Casimir inequalities for the spin-1 Heisenberg dimerized J₁–J₂ chain

Each cell n ∈ ℤ has spins aₙ and bₙ of length 1 (ħ = 1), and

H = Σₙ [4 aₙ·bₙ − 3 bₙ·aₙ₊₁ + aₙ·aₙ₊₁ + bₙ·bₙ₊₁].

Bound the ground-state energy per cell, e, in exact rationals by adding angular momenta.

Bounds and percentage ranges are rounded outwards (lower ends down, upper ends up). The gap and percentages come from the printed bounds.

Averaged over n, let x = ⟨aₙ·bₙ⟩, y = ⟨bₙ·aₙ₊₁⟩ and z = ⟨aₙ·aₙ₊₁ + bₙ·bₙ₊₁⟩/2, so that e = 4x − 3y + 2z. A block here is two groups of spins, with one coupling inside each and one between them. The pairs in a group of total length A add up to [A(A + 1) − Σs(s + 1)]/2, and groups of lengths A ≥ B have a scalar product in [−B(A + 1), AB]. A block's lowest level, averaged over its images under the lattice's symmetries, is a linear inequality on the means, and a linear program combines these.

Single bonds give x ≥ −2, y ≤ 1 and z ≥ −2, so e ≥ −8 − 3 − 4 = −15.

Blocks of three spins:
- a₁·(b₁ + a₂) ≥ −1×(2 + 1), so x + z ≥ −3 (the last optimum had −4).
Then e = 2x + 2(x + z) − 3y ≥ −4 − 6 − 3 = −13. An optimal point is x = −2, y = 1, z = −1. Such blocks of four, five or six gain nothing in x, y and z alone.

All two-group blocks of up to six among seven consecutive spins (ordered a₁, b₁, a₂, …), with 9 unknowns, stay at −13.

From above, take products of blocks in which two groups at full length are coupled to their least total spin. The projection theorem gives the moments, and a bond between blocks has their product. Periods of 1, 2, 3 and 4 cells were searched.
- Single spins, repeated every two cells: point a₁, b₂ up and b₁, a₂ down. Then x = −1, y = 1 and z = −1, so e ≤ −9.
- Pairs: nothing lower was found.
- Up to four spins: nothing lower was found.

Numerically, locally translation-invariant density matrices on 7 spins certify e ≥ −11.207 (0.4 s for the best cluster tried), and a matrix-product state of bond dimension 32 certifies e ≤ −10.989 (1 s). The gap between the rational bounds −13 and −9 is 4.00, about 36% of |e| ≈ 10.989. By the numerical bounds, the rational lower bound's own error is 44 to 51% of that gap.

The matrix-product state has x = −1.5908, y = 0.8715 and z = −1.0059 (uncertified). Its excess over −13 is the sum of each inequality's slack times its multiplier:

inequality | slack | multiplier | product
x ≥ −2 | 0.4092 | 2 | 0.8184
x + z ≥ −3 | 0.4033 | 2 | 0.8066
y ≤ 1 | 0.1285 | 3 | 0.3855

These products, from the rounded means, add up to 2.0105.

With coupling J on the z bonds, e = 4x − 3y + 2Jz. Other blocks then matter too:
- a₂·(a₁ + b₂ + a₃) ≥ −1×(3 + 1), so x + 2z ≥ −4.
- a₂·(a₁ + a₃) ≥ −1×(2 + 1), so z ≥ −3/2.

J | optimal x, y, z | e ≥
0 to 4 | −2, 1, −1 | −11 − 2J
4 to 16 | −1, 1, −3/2 | −7 − 3J